Stark shift of trifluoroacetamide at 30 kV/cm

Treat trifluoroacetamide (SMILES NC(=O)C(F)(F)F) as a rigid rotor with principal axes a, b and c, ignoring nuclear spin. Its calculated dipole (B3LYP/def2-SVPD) is 1.4 D along the a axis and 3.79 D along the b axis. With no angular momentum about the field, a state is a function of the field's direction n = (x, y, z) in the frame (a, b, c). In GHz, with its rounded rotational constants, a coupling of 0.5034 per D·kV/cm and L = −i n×∇ on the unit sphere,

H = 3.77 L_x² + 2.49 L_y² + 2.04 L_z² − 21.1x − 57.2y.

Bound its lowest eigenvalue E, and how well 30 kV/cm orients the dipole. All claims are about this model, not about experiment.

Bounds, including derived ones and any figure marked "at least", are rounded outwards (lower ones down, upper ones up), and the field term's minimum is rounded down. Gaps and percentages come from the printed bounds.

The field term alone gives E ≥ −60.9677. To use the kinetic energy, take Barta's bound E ≥ min Hψ/ψ with ψ = exp(k·n). The linear part of this local energy is (4.53k_x − 21.1)x + (5.81k_y − 57.2)y, when k_z = 0, and the rest is −3.77(n×k)_x² − 2.49(n×k)_y² − 2.04(n×k)_z². Cancelling the linear part, with k ≈ (4.66, 9.85, 0), proves E ≥ −420, worse than before. The better choice k = (1, 2.5, 0) has

Hψ/ψ ≈ −16.57x − 42.675y − 12.75x² + 10.2xy − 2.04y² − 26.053z².

Add 26.06(x² + y² + z² − 1), which is zero, and complete the squares:

13.31(x + 0.3832y − 0.6225)² + 22.07(y − 0.8231)² + 0.0075z² − 46.167.

Done in exact fractions, this gives E ≥ −46.17.

From above, k = (1.2, 3, 0) has |⟨n⟩| = coth 2|k| − 1/(2|k|) = 0.845259, with |k| = 3.23110, and energy (0.845259/3.23110)(2.265·1.2² + 2.905·3² − 21.1·1.2 − 57.2·3). Hence E ≤ −43.82.

For a convergent ladder, keep the spherical harmonics up to J, and within the rest replace the field term by its minimum, about −60.9677. That lowers H and leaves only shell J + 1 coupled; higher shells lie above 2.04(J + 2)(J + 3) − 60.9677. At J = 0 the coupled levels solve E = −21.1²/[3(−56.44 − E)] − 57.2²/[3(−55.16 − E)], the rest of shell 1 lies at −54.71, and the bound is the least of all these.

J | lower | Ritz (upper) | gap/|E| | time
0 | −73 | 0 | 166% | 5 ms
1 | −65 | −32 | 75% | 5 ms
2 | −53 | −41 | 27% | 4 ms
3 | −45.1 | −43.5 | 3.6% | 5 ms
4 | −44.004 | −43.910 | 0.21% | 7 ms
5 | −43.9546 | −43.9500 | 0.010% | 7 ms
6 | −43.95265 | −43.95248 | 0.00039% | 10 ms
7 | −43.952591 | −43.952586 | 1.1×10⁻⁵% | 10 ms

So the exponentials miss E by 5.0% from below and 0.30% from above, and the ladder passes them at J = 3 and J = 4. Second-order perturbation theory, −(21.1²/4.53 + 57.2²/5.81)/3 = −220, is too low by at least 170. Harmonic libration about the field, with quanta 15.77 and 21.00, gives half their sum less 60.9677, or −42.58, too high by at least 1.3. Taken alone, the dipole along a gives [−12.500, −12.499] and the dipole along b gives [−40.567, −40.566]; their sum is too low by at least 9.1.

E is concave in the field, and its slope against the relative field is −√(21.1² + 57.2²)⟨cos⟩, for the angle between dipole and field. At 29.7 and 30.3 kV/cm it is at least −43.43531 and −44.47034, against at most −43.95258 midway. So (−43.43531 + 43.95258)/0.01 ≤ √(21.1² + 57.2²)⟨cos⟩ ≤ (−43.95258 + 44.47034)/0.01, and for trifluoroacetamide ⟨cos⟩ lies in [0.84843, 0.84924]. The last Ritz state has ⟨n⟩ = (0.311, 0.79, 0), uncertified, for a dipole along (0.346, 0.938, 0). The next eigenvalue of this H, 4.53 above E without a field, lies in [−28.03096, −28.03086] by the last row's matrices, which is 15.9216 to 15.9218 above it.

Gaps and ratios use the printed bounds unless stated. Intermediate decimals and uncertified values are each rounded from full precision. The comparisons with E use the table's best bounds, which are tighter than the worked exponentials'.